The curvature of the energy in N for hard-core bosons on a tree of five sites

The bonds ⟨ij⟩ are 1–2, 2–3, 2–4, 4–5. N bosons, at most one to a site, have H = Σ [V nᵢnⱼ − t(bᵢ†bⱼ + bⱼ†bᵢ)]. With E(N) the lowest eigenvalue, is G = E(N + 1) + E(N − 1) − 2E(N) positive?
  (a) N = 2; t = 1 on 2–4, 3 on 4–5 and 2 elsewhere; V = 3 on 2–4 and 2 elsewhere
  (b) N = 2; t = 1; V = 4

Bounds are rounded outwards (lower ones down, upper ones up). Percentages come from the rounded numbers as printed.

(a) Take N = 1. No off-diagonal element is positive, so by Perron–Frobenius some ground state is nonnegative and has every symmetry. Up to the site permutation (1 3), the amplitudes (with their weights) are ψ₁ on 10000 (2), ψ₂ on 01000 (1), ψ₃ on 00010 (1), ψ₄ on 00001 (1). The weight w counts the configurations that share an amplitude. H is symmetric for the squared norm Σ wψ², and ⟨H⟩ = Σ wψ(Hψ)/Σ wψ². On the amplitudes, H acts as
  (Hψ)₁ = −2ψ₂
  (Hψ)₂ = −4ψ₁ − ψ₃
  (Hψ)₃ = −ψ₂ − 3ψ₄
  (Hψ)₄ = −3ψ₃
For any positive ψ, the lowest level is a weighted average of the entry-by-entry ratios Hψ/ψ, as the overlap of ψ with that nonnegative ground state shows. So the least ratio is a lower bound (Barta), while ⟨H⟩ is an upper bound. ψ = (15, 26, 30, 26) gives Hψ = (−52, −90, −104, −90), with ratios of about −3.47, −3.46, −3.47, −3.46. The least gives E(1) ≥ −52/15 ≥ −3.4667, and ⟨H⟩ = (−1560 − 2340 − 3120 − 2340)/(450 + 676 + 900 + 676) = −4680/1351 ≤ −3.4641.

Take N = 2. The amplitudes (with their weights) are ψ₁ on 11000 (2), ψ₂ on 10100 (1), ψ₃ on 10010 (2), ψ₄ on 10001 (2), ψ₅ on 01010 (1), ψ₆ on 01001 (1), ψ₇ on 00011 (1). Now
  (Hψ)₁ = 2ψ₁ − 2ψ₂ − ψ₃
  (Hψ)₂ = −4ψ₁
  (Hψ)₃ = −ψ₁ − 3ψ₄ − 2ψ₅
  (Hψ)₄ = −3ψ₃ − 2ψ₆
  (Hψ)₅ = −4ψ₃ + 3ψ₅ − 3ψ₆
  (Hψ)₆ = −4ψ₄ − 3ψ₅ − ψ₇
  (Hψ)₇ = −ψ₆ + 2ψ₇
ψ = (5, 4, 28, 30, 28, 39, 6) gives Hψ = (−26, −20, −151, −162, −145, −210, −27), with ratios of about −5.2, −5, −5.39, −5.4, −5.18, −5.38, −4.5. The least gives E(2) ≥ −27/5 = −5.4, and ⟨H⟩ = (−260 − 80 − 8456 − 9720 − 4060 − 8190 − 162)/(50 + 16 + 1568 + 1800 + 784 + 1521 + 36) ≤ −5.3554.

Take N = 3. The amplitudes (with their weights) are ψ₁ on 11100 (1), ψ₂ on 11010 (2), ψ₃ on 11001 (2), ψ₄ on 10110 (1), ψ₅ on 10101 (1), ψ₆ on 10011 (2), ψ₇ on 01011 (1). Now
  (Hψ)₁ = 4ψ₁ − ψ₄
  (Hψ)₂ = 5ψ₂ − 3ψ₃ − 2ψ₄
  (Hψ)₃ = −3ψ₂ + 2ψ₃ − 2ψ₅ − ψ₆
  (Hψ)₄ = −ψ₁ − 4ψ₂ − 3ψ₅
  (Hψ)₅ = −4ψ₃ − 3ψ₄
  (Hψ)₆ = −ψ₃ + 2ψ₆ − 2ψ₇
  (Hψ)₇ = −4ψ₆ + 5ψ₇
ψ = (5, 13, 18, 36, 38, 4, 2) gives Hψ = (−16, −61, −83, −171, −180, −14, −6), with ratios of about −3.2, −4.69, −4.61, −4.75, −4.74, −3.5, −3. The least gives E(3) ≥ −19/4 = −4.75, and ⟨H⟩ = (−80 − 1586 − 2988 − 6156 − 6840 − 112 − 12)/(25 + 338 + 648 + 1296 + 1444 + 32 + 4) ≤ −4.6934.

Hence G ≥ −4.75 − 3.4667 − 2·(−5.3554) = 2.4941 and G ≤ −4.6934 − 3.4641 − 2·(−5.4) = 2.6425, a range of 5.8% of the uncertified numerical value 2.551. So G > 0, and at any chemical potential μ strictly between −1.8887 and 0.6054, E − μN is lower at N = 2 than at 1 or 3.

(b) Take N = 1. Up to the site permutation (1 3), the amplitudes (with their weights) are ψ₁ on 10000 (2), ψ₂ on 01000 (1), ψ₃ on 00010 (1), ψ₄ on 00001 (1). Now
  (Hψ)₁ = −ψ₂
  (Hψ)₂ = −2ψ₁ − ψ₃
  (Hψ)₃ = −ψ₂ − ψ₄
  (Hψ)₄ = −ψ₃
ψ = (14, 26, 20, 11) gives Hψ = (−26, −48, −37, −20), with ratios of about −1.86, −1.85, −1.85, −1.82. The least gives E(1) ≥ −13/7 ≥ −1.8572, and ⟨H⟩ = (−728 − 1248 − 740 − 220)/(392 + 676 + 400 + 121) = −2936/1589 ≤ −1.8477.

Take N = 2. The amplitudes (with their weights) are ψ₁ on 11000 (2), ψ₂ on 10100 (1), ψ₃ on 10010 (2), ψ₄ on 10001 (2), ψ₅ on 01010 (1), ψ₆ on 01001 (1), ψ₇ on 00011 (1). Now
  (Hψ)₁ = 4ψ₁ − ψ₂ − ψ₃
  (Hψ)₂ = −2ψ₁
  (Hψ)₃ = −ψ₁ − ψ₄ − ψ₅
  (Hψ)₄ = −ψ₃ − ψ₆
  (Hψ)₅ = −2ψ₃ + 4ψ₅ − ψ₆
  (Hψ)₆ = −2ψ₄ − ψ₅ − ψ₇
  (Hψ)₇ = −ψ₆ + 4ψ₇
ψ = (5, 5, 25, 31, 15, 40, 7) gives Hψ = (−10, −10, −51, −65, −30, −84, −12), with ratios of about −2, −2, −2.04, −2.10, −2, −2.1, −1.71. The least gives E(2) ≥ −21/10 = −2.1, and ⟨H⟩ = (−100 − 50 − 2550 − 4030 − 450 − 3360 − 84)/(50 + 25 + 1250 + 1922 + 225 + 1600 + 49) ≤ −2.0745.

Take N = 3. The amplitudes (with their weights) are ψ₁ on 11100 (1), ψ₂ on 11010 (2), ψ₃ on 11001 (2), ψ₄ on 10110 (1), ψ₅ on 10101 (1), ψ₆ on 10011 (2), ψ₇ on 01011 (1). Now
  (Hψ)₁ = 8ψ₁ − ψ₄
  (Hψ)₂ = 8ψ₂ − ψ₃ − ψ₄
  (Hψ)₃ = −ψ₂ + 4ψ₃ − ψ₅ − ψ₆
  (Hψ)₄ = −ψ₁ − 2ψ₂ − ψ₅
  (Hψ)₅ = −2ψ₃ − ψ₄
  (Hψ)₆ = −ψ₃ + 4ψ₆ − ψ₇
  (Hψ)₇ = −2ψ₆ + 8ψ₇
ψ = (4, 5, 8, 35, 36, 2, 1) gives Hψ = (−3, −3, −11, −50, −51, −1, 4), with ratios of about −0.75, −0.6, −1.375, −1.43, −1.42, −0.5, 4. The least gives E(3) ≥ −10/7 ≥ −1.4286, and ⟨H⟩ = (−12 − 30 − 176 − 1750 − 1836 − 4 + 4)/(16 + 50 + 128 + 1225 + 1296 + 8 + 1) = −317/227 ≤ −1.3964.

Hence G ≥ −1.4286 − 1.8572 − 2·(−2.0745) = 0.8632 and G ≤ −1.3964 − 1.8477 − 2·(−2.1) = 0.9559, a range of 10% of the numerical value 0.903. So G > 0, and at any chemical potential μ strictly between −0.2173 and 0.6459, E − μN is lower at N = 2 than at 1 or 3.